A quantum dot of ten unit cubes in two layers

Layer 1:
A B · ·
C D E F

Layer 2:
G H · ·
I J · ·

Layers are stacked along z, with x to the right and y up the page. Bound the lowest eigenvalue λ of the continuum −∇² in the union of A to J, with ψ = 0 on its surface. Where is the coarse lower bound's slack?

Bounds are rounded outwards (lower ones down, upper ones up). Gaps come from the printed bounds.

Enlarging the dot lowers λ, so the enclosing 4×2×2 box gives λ ≥ π²(1/16 + 1/4 + 1/4) ≥ 5.551. The ball of the same volume 10, with a radius just under 1.3366, lies lower too (Faber–Krahn), so λ ≥ π²/1.3366² ≥ 5.524. Along a wall-to-wall chord of length ℓ, the kinetic energy is at least π²/ℓ² per unit probability. Summed over the axis-parallel chords through a point, 1/ℓ² is 1/16 + 1/4 + 1/4 = 9/16 in C and D; 1/4 + 1/4 + 1/4 = 3/4 in A, B, G, H, I and J; 1/16 + 1 + 1 = 33/16 in E and F. So λ ≥ 9π²/16 ≥ 5.551.

A plane section, which costs at least its own lowest level (certified separately), can replace two of the chords. Each cube then pays for its section and for the chord normal to it.

normal | sections and their lower bounds | a cheapest cube | λ ≥
x | ACGI, BDHJ 4.93; E, F 19.73 | C: 4.93 + π²/16 | 5.54
y | CDEFIJ 4.69; ABGH 4.93 | C: 4.69 + π²/4 | 7.15
z | ABCDEF 4.69; GHIJ 4.93 | A: 4.69 + π²/4 | 7.15

The inscribed 2×2×2 box ABCDGHIJ gives λ ≤ 3π²/4 ≤ 7.403. A better trial state mixes the normalized ground states of two boxes, each extended by zero: u₁ on ABCDGHIJ (2×2×2, level 7.403) and u₂ on CDEF (4×1×1, level 20.36). Where they overlap, (∫uᵢuⱼ, ∫∇uᵢ·∇uⱼ) is (0.216, 1.21) for u₁u₂. These are rounded to the safe side, and ψ = 25u₁ + u₂ has ∫ψ² ≥ 636.8 and ∫|∇ψ|² ≤ 4707.735, so λ ≤ 7.393.

Hersch's method gives each shared face its own number p, and adds p∫ψ² over that face to the energy on one side and −p∫ψ² on the other, which changes nothing in total. Each cube then separates into intervals with these Robin coefficients at their ends (∞ at walls), and λ is at least the lowest cube's level. The table gives each interval's two coefficients and its ground state, with rounded constants and coordinates measured within the cube, and adds up the exact levels, each rounded down.

cube | x ends: ground state | y | z | level ≥
A | (∞, −0.09): sin(1.51x) | (0.02, ∞): sin(1.58(1−y)) | (∞, 0.01): sin(1.58z) | 2.284 + 2.507 + 2.487 = 7.278
B | (0.09, ∞): sin(1.63(1−x)) | (−0.2, ∞): sin(1.43(1−y)) | (∞, 0.05): sin(1.60z) | 2.644 + 2.050 + 2.566 = 7.260
C | (∞, −0.03): sin(1.55x) | (∞, −0.02): sin(1.56y) | (∞, −0.02): sin(1.56z) | 2.407 + 2.427 + 2.427 = 7.261
D | (0.03, 3.53): sin(1.25(1−x) + 0.34) | (∞, 0.2): sin(1.69y) | (∞, 0.2): sin(1.69z) | 1.571 + 2.851 + 2.851 = 7.273
E | (−3.53, 3.53): exp(−3.53x) | (∞, ∞): sin(πy) | (∞, ∞): sin(πz) | −12.461 + 9.869 + 9.869 = 7.277
F | (−3.53, ∞): sinh(3.52(1−x)) | (∞, ∞): sin(πy) | (∞, ∞): sin(πz) | −12.418 + 9.869 + 9.869 = 7.320
G | (∞, −0.04): sin(1.54x) | (−0.01, ∞): sin(1.56(1−y)) | (−0.01, ∞): sin(1.56(1−z)) | 2.386 + 2.447 + 2.447 = 7.280
H | (0.04, ∞): sin(1.60(1−x)) | (−0.05, ∞): sin(1.54(1−y)) | (−0.05, ∞): sin(1.54(1−z)) | 2.546 + 2.366 + 2.366 = 7.278
I | (∞, −0.09): sin(1.51x) | (∞, 0.01): sin(1.58y) | (0.02, ∞): sin(1.58(1−z)) | 2.284 + 2.487 + 2.507 = 7.278
J | (0.09, ∞): sin(1.63(1−x)) | (∞, 0.05): sin(1.60y) | (−0.2, ∞): sin(1.43(1−z)) | 2.644 + 2.566 + 2.050 = 7.260

Hence λ ≥ 7.260, set by B and J, which beats the planes' 7.15. Subdividing tightens this. Each row below uses the optimal p on its grid for the lower bound, and Rayleigh–Ritz with piecewise triquadratic functions for the upper one. Graded parts grow as 1:3:5 from both ends.

parts per side | numbers p | functions | lower | upper | gap/upper | time
1 | 14 | 31 | 7.272 | 7.409 | 1.8% | 10 ms
2 equal | 176 | 415 | 7.296 | 7.346 | 0.68% | 40 ms
4 equal | 1664 | 4159 | 7.315 | 7.338 | 0.31% | 0.3 s
4 graded | 1664 | 4159 | 7.321 | 7.337 | 0.22% | 0.3 s
6 graded | 5904 | 15071 | 7.3279 | 7.3354 | 0.10% | 2.7 s

With undivided cubes, the best p makes all 10 levels equal, and their Lagrange multipliers act as probabilities. On the best trial state the 10 inequalities have a total slack of 7.3354 − 7.272 ≈ 0.063. The shares, uncertified, are:

cube | multiplier | trial probability | slack
D | 15.0% | 13.8% | 80.2%
B, J (each) | 12.7% | 12.6% | 4.3%
H | 12.2% | 12.3% | 0.3%
C | 11.7% | 12.3% | 0.3%
A, I (each) | 11.8% | 12.1% | 0.4%
G | 11.7% | 12.0% | 0.1%
E | 0.4% | 0.1% | 9.7%
F | <0.1% | <0.1% | <0.1%
sum as rounded | 100.0% | 99.9% | 100.0%